Lower bounds from spin-reflection positivity for a 12-site piece of the triangular lattice in the attractive Hubbard model

The sites, with one orbital each, lie on a triangular grid:

     1
   2   3   4   5
 6   7       8   9  10
  11              12

The 18 nearest-neighbour bonds are 1–2–3–4–5, 6–7, 8–9–10, 1–3, 2–6, 2–7, 3–7, 4–8, 5–8, 5–9, 6–11, 7–11, 9–12 and 10–12. The Hamiltonian is H = −t Σ hᵢⱼ + U Σ nᵢ↑nᵢ↓, where hᵢⱼ = Σσ (c†ᵢσ cⱼσ + h.c.) hops along a bond. Here t = −1 and U = −2, so energies are in units of |t|.

E(N) is the lowest energy of this finite lattice model with N electrons. We certify E(10) and its even neighbours.

Bounds are rounded outwards (lower ones down, upper ones up), unless marked ≈. Differences and percentages come from the printed numbers.

Every multiplet of 10 electrons has a state with five of each spin. Its amplitudes form a 792×792 matrix W, indexed by the up and down occupations a and b. H acts as L(W) = TW + WT + D∘W, where T is the one-body operator for five spinless fermions, ∘ multiplies entries and D(a, b) = −2a·b. So D is minus a Gram matrix.

Replacing a Hermitian W by |W| can't raise that term and changes no other, so some lowest state has W₀ ⪰ 0 (Lieb). If W ≻ 0 and L(W) ⪰ eW, then E(10) tr(W₀W) = tr(W₀L(W)) ≥ e tr(W₀W). This matrix form of Barta's bound needs only 792×792 factorizations for 627,264 amplitudes. The one-electron levels are −2.131, −1.780, −1.576, −1 (twice), −0.780, −0.589, −0.080, 1.200, 1.632, 2.824 and 3.281. W = 1 has L(W) = 2T − 10, so the lowest five give e ≈ 2×(−7.487) − 10 = −24.974. The best determinant found gives −19.92387 and a converged Lanczos vector −20.55176. Errors below are measured from the latter, as shares of the correlation energy between the two, 0.62789.

The matrix exp(−βT) is a number-projected BCS state, and multiplying its entries by exp(−gD), a Gutzwiller factor, keeps it positive. With tr W² = 1 and δ = 10⁻⁷ added to the diagonal, the largest e and the Rayleigh quotient bracket E(10) (a dash is below −100):

β | g = 0 | g = 0.05 | g = 0.1 | g = 0.2 | g = 0.3
0.3 | [−22.2, −17.7] | [−22.4, −17.3] | [−22.6, −16.8] | [−22.9, −16.0] | [−23.2, −15.1]
0.5 | [−22.5, −19.2] | [−21.55, −19.0] | [−21.8, −18.8] | [−22.1, −18.0] | [−22.4, −17.1]
0.7 | [−59, −19.77] | [−22.8, −19.75] | [−21.26, −19.62] | [−21.7, −19.1] | [−22.0, −18.3]
1.5 | [–, −19.92] | [−55, −20.15] | [−28.2, −20.27] | [−21.01, −20.19] | [−21.29, −19.73]
3 | [–, −19.80] | [−66, −20.09] | [−39, −20.28] | [−35, −20.36] | [−35, −20.04]
10 | [–, −19.74] | [–, −20.04] | [–, −20.24] | [−88, −20.36] | [−75, −20.11]

The best lower bound here, at β = 1.5 and g = 0.2, errs by 73%, and the best upper bound, at β = 10 and g = 0.2, by 31%. The latter state's own lower bound is worse than that of W = 1. Lanczos vectors grown from W = 1 needn't be positive, so δ is tuned for their lower bounds.

steps | least eigenvalue of W | δ | E(10) ≥ | error | E(10) ≤ | error
4 | −0.03 | 0.1 | −22.81 | 360% | −18.865 | 269%
8 | −0.009 | 0.03 | −21.23 | 108% | −20.210 | 54%
12 | −0.003 | 0.1 | −22.32 | 282% | −20.440 | 18%
16 | −0.003 | 0.1 | −23.10 | 406% | −20.508 | 7.0%
24 | −0.01 | 0.3 | −24.05 | 557% | −20.5422 | 1.5%
32 | −4×10⁻⁴ | 0.001 | −21.34 | 126% | −20.5503 | 0.23%
48 | −6×10⁻⁵ | 3×10⁻⁴ | −21.49 | 149% | −20.55175 | 0.0016%

After 127 Lanczos steps, W's eigenvalues begin 0.851, 0.309, 0.186, 0.160 and 0.145, and five of the 792 are below 10⁻⁷. With δ = 10⁻⁹ it proves −20.55178 ≤ E(10) ≤ −20.55176, in 6.8 s. Other sectors go the same way.

N | size of W | free electrons | E(N) ≥ | E(N) ≤ | E(N) − E(N − 2)
4 | 66 | −7.822 | −9.2858 | −9.2857 | –
6 | 220 | −10.974 | −13.5870 | −13.5869 | [−4.3013, −4.3011]
8 | 495 | −12.974 | −17.1626 | −17.1625 | [−3.5757, −3.5755]
10 | 792 | −14.974 | −20.5518 | −20.5517 | [−3.3893, −3.3891]
12 | 924 | −16.534 | −23.8438 | −23.8436 | [−3.2921, −3.2918]
14 | 792 | −17.712 | −26.7266 | −26.7265 | [−2.8830, −2.8827]

So at N = 10 the next pair costs 0.0970 to 0.0975 more than the last, against 0.440 for free electrons.